SU(4) electrons at fillings 2/5, 4/5 and 5/3 of the n = 1 Landau level, with softened Coulomb repulsion

Electrons with four degenerate flavours on the infinite plane are confined to the n = 1 Landau level, with ν particles per flux quantum. Lengths are in magnetic lengths ℓ, and energies in e²/ℓ. The Coulomb law is softened over a length 0.6. The pair potential is v(r) = 1/√(r² + 0.36), with transform v̂(k) = 2π exp(−0.6k)/k. The level's form factor is F = 1 − (1/2)x, with x = k². We bound ε, the least interaction energy per particle less the uniform mean field, over all flavour states, in this projected model.

Bounds are rounded outwards: lower ones and their terms down, and upper ones (the trial states' energies) up. Gaps and percentages come from the printed numbers.

The guiding centres Rⱼ have a structure factor s = ⟨|Σⱼ exp(ik·Rⱼ)|²⟩/N ≥ 0, averaged over angles and without the mean density's peak. Write x = k² and [f] = ∫s f exp(−x/2) dx. A particle has on average aₘ = 2ν − 2(−1)ᵐ + [Lₘ] ≥ 0 partners of relative angular momentum m, with Laguerre's Lₘ(x). Swapping a pair's flavours gives −(−1)ᵐ, so the SU(4) generators' structure factor, also nonnegative, has moments [Lₘ]′ = 15/2 − (5/4)aₘ for even m and −15/2 + (3/4)aₘ for odd m. With U = (1 − (1/2)x)² v̂/(4π), ε = ε₀ + [U]/2, where ε₀ = −½∫U exp(−x/2) dx = −0.29405, rounded down. Since s ≥ 0, any W ≤ U has [W] ≤ [U], and any Y ≥ 0 has [Y] ≥ 0. A certificate is a W whose moment the constraints bound from below. Interval arithmetic proves each inequality for all x > 0.

ν = 2/5.
W = 0.021L₀ + 0.02L₂ + 0.006L₃ = 0.047 − 0.058x + 0.038x²/2 − 0.006x³/6 ≤ U

x | 0.5 | 1 | 2.1 | 4 | 9 | 15
U | 0.2602 | 0.0686 | 0.0004 | 0.0753 | 0.3375 | 0.5340
W | 0.0226 | 0.0070 | −0.0003 | 0.0550 | 0.3350 | 0.0770

So [W] = 0.07 − 0.094ν + 0.021a₀ + 0.02a₂ + 0.006a₃, and ε ≥ −0.29405 + 0.01620 = −0.27785.

ν = 4/5.
W = 0.00714L₀ + 0.00732L₂ + 0.00024L₅ = 0.0147 − 0.01584x + 0.00972x²/2 − 0.0024x³/6 + 0.0012x⁴/24 − 0.00024x⁵/120 ≤ U

x | 0.5 | 1 | 2 | 4 | 7 | 10 | 15.2
U | 0.2602 | 0.0686 | 0 | 0.0753 | 0.2415 | 0.3794 | 0.5385
W | 0.0079 | 0.0034 | −4×10⁻⁶ | 0.0143 | 0.0912 | 0.2423 | 0.5383

So [W] = 0.02844 − 0.0294ν + 0.00714a₀ + 0.00732a₂ + 0.00024a₅, and ε ≥ −0.29405 + 0.00246 = −0.29159.

ν = 5/3. No short certificate was found that gains much.

Upper bounds come from Hartree–Fock states with full flavours and one partly filled. Uniform occupation f of a flavour gives its particles fε₀.

State | ν = 2/5 | ν = 4/5 | ν = 5/3
uniform occupation | −0.1176 | −0.2352 | −0.2548
stripes | −0.2412 (period 5.1) | −0.2722 (period 5.6) | −0.2817 (period 5.1)
triangular Wigner crystal | −0.2459 | −0.2798 (of holes) | −0.2842 (of holes)
triangular crystal of 2-particle bubbles | −0.2493 | −0.2694 (of holes) | −0.2834 (of holes)
triangular crystal of 3-particle bubbles | −0.2358 | – | −0.2784 (of holes)

Optimized lower bounds follow, first from the pair constraints up to a given m, and last with one group of them left out.

Constraints | ν = 2/5 | ν = 4/5 | ν = 5/3 | Time
s ≥ 0 alone | −0.2941 | −0.2941 | −0.2941 | –
m ≤ 1 | −0.2941 | −0.2941 | −0.2941 | 0.04 s
m ≤ 3 | −0.2774 | −0.2923 | −0.2941 | 0.07 s
m ≤ 5 | −0.2772 | −0.2916 | −0.2941 | 0.1 s
m ≤ 7 | −0.2770 | −0.2916 | −0.2941 | 0.1 s
m ≤ 11 | −0.2769 | −0.2915 | −0.2941 | 0.2 s
m ≤ 15 | −0.2769 | −0.2915 | −0.2941 | 0.2 s
m ≤ 19 | −0.2769 | −0.2915 | −0.2941 | 0.3 s
m ≤ 18 without aₘ ≥ 0 | −0.2941 | −0.2941 | −0.2941 | –
m ≤ 19 without the flavour channel | −0.2769 | −0.2915 | −0.2941 | –

With gaps relative to the best trial energy:
At ν = 2/5, −0.2769 ≤ ε ≤ −0.2493 (11%); at maximal polarization, the pair constraints of the one partly filled flavour give ε ≥ −0.2767.
At ν = 4/5, −0.2915 ≤ ε ≤ −0.2798 (4.2%); at maximal polarization, the pair constraints of the one partly filled flavour give ε ≥ −0.2841.
At ν = 5/3, −0.2941 ≤ ε ≤ −0.2842 (3.5%); at maximal polarization, the pair constraints of the one partly filled flavour give ε ≥ −0.2898.

The first amplitudes at the relaxations' optima are uncertified, and 0 means under 0.0005. They're left out for ν = 5/3.

m | 0 | 1 | 2 | 3 | 4 | 5 | 6 | 7
pseudopotential Vₘ | 0.487 | 0.387 | 0.354 | 0.296 | 0.256 | 0.228 | 0.207 | 0.192
ν = 2/5: aₘ with pair constraints | 0 | 0.67 | 0 | 0 | 0 | 4.06 | 2.63 | 0
in the best trial state | 0 | 1.14 | 0 | 0.86 | 0 | 1.67 | 0 | 2.07
ν = 4/5: aₘ with pair constraints | 0 | 3.07 | 0 | 0.93 | 4.29 | 0 | 0 | 4.83
in the best trial state | 0 | 3.00 | 0 | 3.04 | 0 | 3.18 | 0 | 3.35